A sum of squares for a cluster–Ising model on a graph of six sites and ten bonds

Each site has a spin ½ with Pauli matrices X, Y, Z, and a string is a product of these. Enclose the lowest eigenvalue E₀ of
  (a) H = −2X₁Z₂Z₃Z₄ − 3Z₁X₂Z₄Z₅Z₆ − 3Z₁X₃Z₄Z₅Z₆ − 3Z₁Z₂Z₃X₄Z₆ − 2Z₂Z₃X₅ − 2Z₂Z₃Z₄X₆ + Y₁Y₂ + Y₁Y₃ + 2Y₁Y₄ + Y₂Y₄ − Y₂Y₅ + Y₂Y₆ + Y₃Y₄ − Y₃Y₅ + Y₃Y₆ + 2Y₄Y₆
  (b) H = −X₁Z₂Z₃Z₄ − 2Z₁X₂Z₄Z₅Z₆ − 2Z₁X₃Z₄Z₅Z₆ − 2Z₁Z₂Z₃X₄Z₆ − Z₂Z₃X₅ − Z₂Z₃Z₄X₆ − 3X₁X₂ − 3X₁X₃ − 2X₁X₄ + X₂X₄ − 2X₂X₅ − 3X₂X₆ + X₃X₄ − 2X₃X₅ − 3X₃X₆ − 2X₄X₆

Bounds are rounded outwards (lower ones down, upper ones up). Unless stated otherwise, percentages come from the rounded numbers as printed.

(a) Giving each term its own lowest eigenvalue, E₀ ≥ −27. The aim is to write the energy as a constant plus squares A†A, whose means cannot be negative. H is unchanged by the site permutations (1 6) and (2 3). Average the ground state over the group that these generate, and write ≃ between operators that then have equal means. Then H ≃ −4X₁Z₂Z₃Z₄ − 6Z₁X₂Z₄Z₅Z₆ − 3Z₁Z₂Z₃X₄Z₆ − 2Z₂Z₃X₅ + 4Y₁Y₂ + 4Y₁Y₄ + 2Y₂Y₄ − 2Y₂Y₅. In A†A, two strings with real coefficients leave a cross term only if they commute, and a relative factor i reverses that. Take
  A₁ = 5 − 2Z₁X₃Z₄Z₅Z₆ − 3Z₁Z₂Z₃X₄Z₆ − 2Y₂Y₅
    A₁² = 42 − 20Z₁X₃Z₄Z₅Z₆ − 30Z₁Z₂Z₃X₄Z₆ − 20Y₂Y₅ + 12Z₂Y₃Y₄Z₅ ≃ 42 − 20Z₁X₂Z₄Z₅Z₆ − 30Z₁Z₂Z₃X₄Z₆ − 20Y₂Y₅ + 12Y₂Z₃Y₄Z₅
  A₂ = 4 − 3Z₁X₂Z₄Z₅Z₆ − Z₂Z₃X₅ + Y₃Y₄ + 2Y₃Y₆
    A₂² = 31 − 24Z₁X₂Z₄Z₅Z₆ − 8Z₂Z₃X₅ + 8Y₃Y₄ + 16Y₃Y₆ + 6Z₁Y₂Z₃Z₄Y₅Z₆ + 4Y₄Y₆ ≃ 31 − 24Z₁X₂Z₄Z₅Z₆ − 8Z₂Z₃X₅ + 8Y₂Y₄ + 16Y₁Y₂ + 6Z₁Y₂Z₃Z₄Y₅Z₆ + 4Y₁Y₄
  A₃ = 10 − 6Z₂Z₃Z₄X₆ + 2Y₁Y₃ + 5Y₁Y₄
    A₃² = 165 − 120Z₂Z₃Z₄X₆ + 40Y₁Y₃ + 100Y₁Y₄ + 20Y₃Y₄ ≃ 165 − 120X₁Z₂Z₃Z₄ + 40Y₁Y₂ + 100Y₁Y₄ + 20Y₂Y₄
Let W = 3A₁² + 5A₂² + A₃², and compare it with the energy term by term:
operator | coefficient in W | in 30H
X₁Z₂Z₃Z₄ | −120 | −120
Z₁X₂Z₄Z₅Z₆ | 3·(−20) + 5·(−24) = −180 | −180
Z₁Z₂Z₃X₄Z₆ | 3·(−30) = −90 | −90
Z₂Z₃X₅ | 5·(−8) = −40 | −60
Y₁Y₂ | 5·16 + 40 = 120 | 120
Y₁Y₄ | 5·4 + 100 = 120 | 120
Y₂Y₄ | 5·8 + 20 = 60 | 60
Y₂Y₅ | 3·(−20) = −60 | −60
Y₂Z₃Y₄Z₅ | 3·12 = 36 | 0
Z₁Y₂Z₃Z₄Y₅Z₆ | 5·6 = 30 | 0
1 | 3·42 + 5·31 + 165 = 446 | 0
So 30H ≃ W − 446 − 20Z₂Z₃X₅ − 36Y₂Z₃Y₄Z₅ − 30Z₁Y₂Z₃Z₄Y₅Z₆. As ⟨W⟩ ≥ 0 and no string's mean exceeds 1 in size, E₀ ≥ (−446 − 20 − 36 − 30)/30 = −266/15 ≥ −17.7334.

For an upper bound, start from the state with Z₂Z₃X₅ = Z₂Z₃Z₄X₆ = Z₁Z₂Z₃X₄Z₆ = Z₁X₂Z₄Z₅Z₆ = Z₁X₃Z₄Z₅Z₆ = 1, Y₄Y₆ = −1. With c = cos θ and s = sin θ, U = exp(iθG/2) has U†PU = cP + i·sPG if P anticommutes with G. Apply U in turn for
  G = X₁Z₂Z₃X₄Y₆, c₁ = 21/29, s₁ = 20/29
  G = Y₁Z₂Z₃X₄X₆, c₂ = 21/29, s₂ = −20/29
Only products of the fixed strings have nonzero means in the starting state, so ⟨X₁Z₂Z₃Z₄⟩ = s₁ = 20/29, ⟨Z₁X₂Z₄Z₅Z₆⟩ = ⟨Z₁X₃Z₄Z₅Z₆⟩ = ⟨Z₁Z₂Z₃X₄Z₆⟩ = ⟨Z₂Z₃X₅⟩ = 1, ⟨Z₂Z₃Z₄X₆⟩ = c₂ = 21/29, ⟨Y₁Y₂⟩ = ⟨Y₁Y₃⟩ = ⟨Y₂Y₄⟩ = ⟨Y₂Y₅⟩ = ⟨Y₂Y₆⟩ = ⟨Y₃Y₄⟩ = ⟨Y₃Y₅⟩ = ⟨Y₃Y₆⟩ = 0, ⟨Y₁Y₄⟩ = s₂ = −20/29, ⟨Y₄Y₆⟩ = −c₁ = −21/29. This gives ⟨H⟩ = −2·(20/29) − 3 − 3 − 3 − 2 − 2·(21/29) + 2·(−20/29) + 2·(−21/29) = −483/29 ≤ −16.6551.

Hence −17.7334 ≤ E₀ ≤ −16.6551, a gap of 6.5% of the trial energy's depth below the spectrum's mean (at 0). Numerically (uncertified) E₀ ≈ −16.9529, so the lower bound has 72% of the slack. Of the unrounded lower bound's slack in the ground state, in shares rounded to add up, the squares in turn hold 27%, 29%, 35%, and the leftover terms 9%.

(b) Term by term, E₀ ≥ −31. Average as before. Then H ≃ −2X₁Z₂Z₃Z₄ − 4Z₁X₂Z₄Z₅Z₆ − 2Z₁Z₂Z₃X₄Z₆ − Z₂Z₃X₅ − 12X₁X₂ − 4X₁X₄ + 2X₂X₄ − 4X₂X₅. Take
  A₁ = 10 − 4Z₁X₃Z₄Z₅Z₆ − Z₂Z₃X₅ − 2X₃X₅ − 8X₃X₆ − iY₁Z₂Z₃Z₆
    A₁†A₁ = 186 − 80Z₁X₃Z₄Z₅Z₆ − 20Z₂Z₃X₅ − 40X₃X₅ − 160X₃X₆ + 8Z₁Z₂Y₃Z₄Y₅Z₆ + 32X₅X₆ + 4Y₁Z₂Y₃X₅Z₆ ≃ 186 − 80Z₁X₂Z₄Z₅Z₆ − 20Z₂Z₃X₅ − 40X₂X₅ − 160X₁X₂ + 8Z₁Y₂Z₃Z₄Y₅Z₆ + 32X₁X₅ + 4Y₁Y₂Z₃X₅Z₆
  A₂ = 10 − 2X₁Z₂Z₃Z₄ − 2Z₁Z₂Z₃X₄Z₆ + X₂X₄ − 2X₂X₅ − 4X₂X₆ − 3X₄X₆ − 2X₅X₆
    A₂² = 142 − 40X₁Z₂Z₃Z₄ − 40Z₁Z₂Z₃X₄Z₆ + 44X₂X₄ − 24X₂X₅ − 78X₂X₆ − 68X₄X₆ − 24X₅X₆ + 8Y₁Y₄Z₆ + 4X₁Y₂Z₃Y₄ + 8X₁Z₂Z₃Z₄X₅X₆ − 16Z₁Y₂Z₃X₄Y₆ + 8X₄X₅ + 8X₂X₄X₅X₆ ≃ 142 − 40X₁Z₂Z₃Z₄ − 40Z₁Z₂Z₃X₄Z₆ + 44X₂X₄ − 24X₂X₅ − 78X₁X₂ − 68X₁X₄ − 24X₁X₅ + 8Y₁Y₄Z₆ + 4X₁Y₂Z₃Y₄ + 8X₁Z₂Z₃Z₄X₅X₆ − 16Y₁Y₂Z₃X₄Z₆ + 8X₄X₅ + 8X₁X₂X₄X₅
  A₃ = 4Z₁Z₂Z₃X₄Z₆ − 2Z₂Z₃Z₄X₆ − 4X₁X₂ + iZ₂Z₃Y₄ + 4X₁X₅ − iZ₁Y₂Z₃Z₆
    A₃†A₃ = 54 − 16Z₁Y₄Y₆ + 32Y₁Y₂Z₃X₄Z₆ − 8Z₁Z₄Z₆ − 8X₂X₄ − 4X₄X₆ − 16X₁Z₂Z₃Z₄X₅X₆ − 8X₁Y₂Z₃Y₄ − 32X₂X₅ − 8Y₁Y₂Z₃X₅Z₆ ≃ 54 − 16Y₁Y₄Z₆ + 32Y₁Y₂Z₃X₄Z₆ − 8Z₁Z₄Z₆ − 8X₂X₄ − 4X₁X₄ − 16X₁Z₂Z₃Z₄X₅X₆ − 8X₁Y₂Z₃Y₄ − 32X₂X₅ − 8Y₁Y₂Z₃X₅Z₆
Let W = 2A₁†A₁ + 2A₂² + A₃†A₃:
operator | in W | in 40H
X₁Z₂Z₃Z₄ | 2·(−40) = −80 | −80
Z₁X₂Z₄Z₅Z₆ | 2·(−80) = −160 | −160
Z₁Z₂Z₃X₄Z₆ | 2·(−40) = −80 | −80
Z₂Z₃X₅ | 2·(−20) = −40 | −40
X₁X₂ | 2·(−160) + 2·(−78) = −476 | −480
X₁X₄ | 2·(−68) − 4 = −140 | −160
X₂X₄ | 2·44 − 8 = 80 | 80
X₂X₅ | 2·(−40) + 2·(−24) − 32 = −160 | −160
Z₁Y₂Z₃Z₄Y₅Z₆ | 2·8 = 16 | 0
X₁X₅ | 2·32 + 2·(−24) = 16 | 0
Y₁Y₂Z₃X₅Z₆ | 2·4 − 8 = 0 | 0
Y₁Y₄Z₆ | 2·8 − 16 = 0 | 0
X₁Y₂Z₃Y₄ | 2·4 − 8 = 0 | 0
X₁Z₂Z₃Z₄X₅X₆ | 2·8 − 16 = 0 | 0
Y₁Y₂Z₃X₄Z₆ | 2·(−16) + 32 = 0 | 0
X₄X₅ | 2·8 = 16 | 0
X₁X₂X₄X₅ | 2·8 = 16 | 0
Z₁Z₄Z₆ | −8 | 0
1 | 2·186 + 2·142 + 54 = 710 | 0
So 40H ≃ W − 710 − 4X₁X₂ − 20X₁X₄ − 16Z₁Y₂Z₃Z₄Y₅Z₆ − 16X₁X₅ − 16X₄X₅ − 16X₁X₂X₄X₅ + 8Z₁Z₄Z₆. Thus E₀ ≥ (−710 − 4 − 20 − 16 − 16 − 16 − 16 − 8)/40 = −20.15.

For an upper bound, start from the uniform mixture with X₁X₂ = X₂X₅ = X₂X₆ = X₃X₆ = X₄X₆ = 1. Apply U in turn for
  G = Z₁Z₄Y₅Z₆, c₁ = 24/25, s₁ = 7/25
  G = Z₁Z₂Z₃Y₆, c₂ = 24/25, s₂ = 7/25
Then ⟨X₁Z₂Z₃Z₄⟩ = ⟨Z₂Z₃X₅⟩ = ⟨Z₂Z₃Z₄X₆⟩ = 0, ⟨Z₁X₂Z₄Z₅Z₆⟩ = ⟨Z₁X₃Z₄Z₅Z₆⟩ = s₁ = 7/25, ⟨Z₁Z₂Z₃X₄Z₆⟩ = s₂ = 7/25, ⟨X₁X₂⟩ = ⟨X₁X₃⟩ = ⟨X₂X₆⟩ = ⟨X₃X₆⟩ = c₁ = 24/25, ⟨X₁X₄⟩ = ⟨X₄X₆⟩ = c₂ = 24/25, ⟨X₂X₄⟩ = ⟨X₂X₅⟩ = ⟨X₃X₄⟩ = ⟨X₃X₅⟩ = c₁c₂ = 576/625. This gives ⟨H⟩ = −2·(7/25) − 2·(7/25) − 2·(7/25) − 3·(24/25) − 3·(24/25) − 2·(24/25) + 576/625 − 2·(576/625) − 3·(24/25) + 576/625 − 2·(576/625) − 3·(24/25) − 2·(24/25) = −18.8832.

Hence −20.15 ≤ E₀ ≤ −18.8832, a gap of 6.7% of the trial energy's depth below the spectrum's mean (at 0). Numerically E₀ ≈ −19.3935, so the lower bound has 60% of the slack. The squares hold 20%, 19%, 15%, and the leftover terms 46%.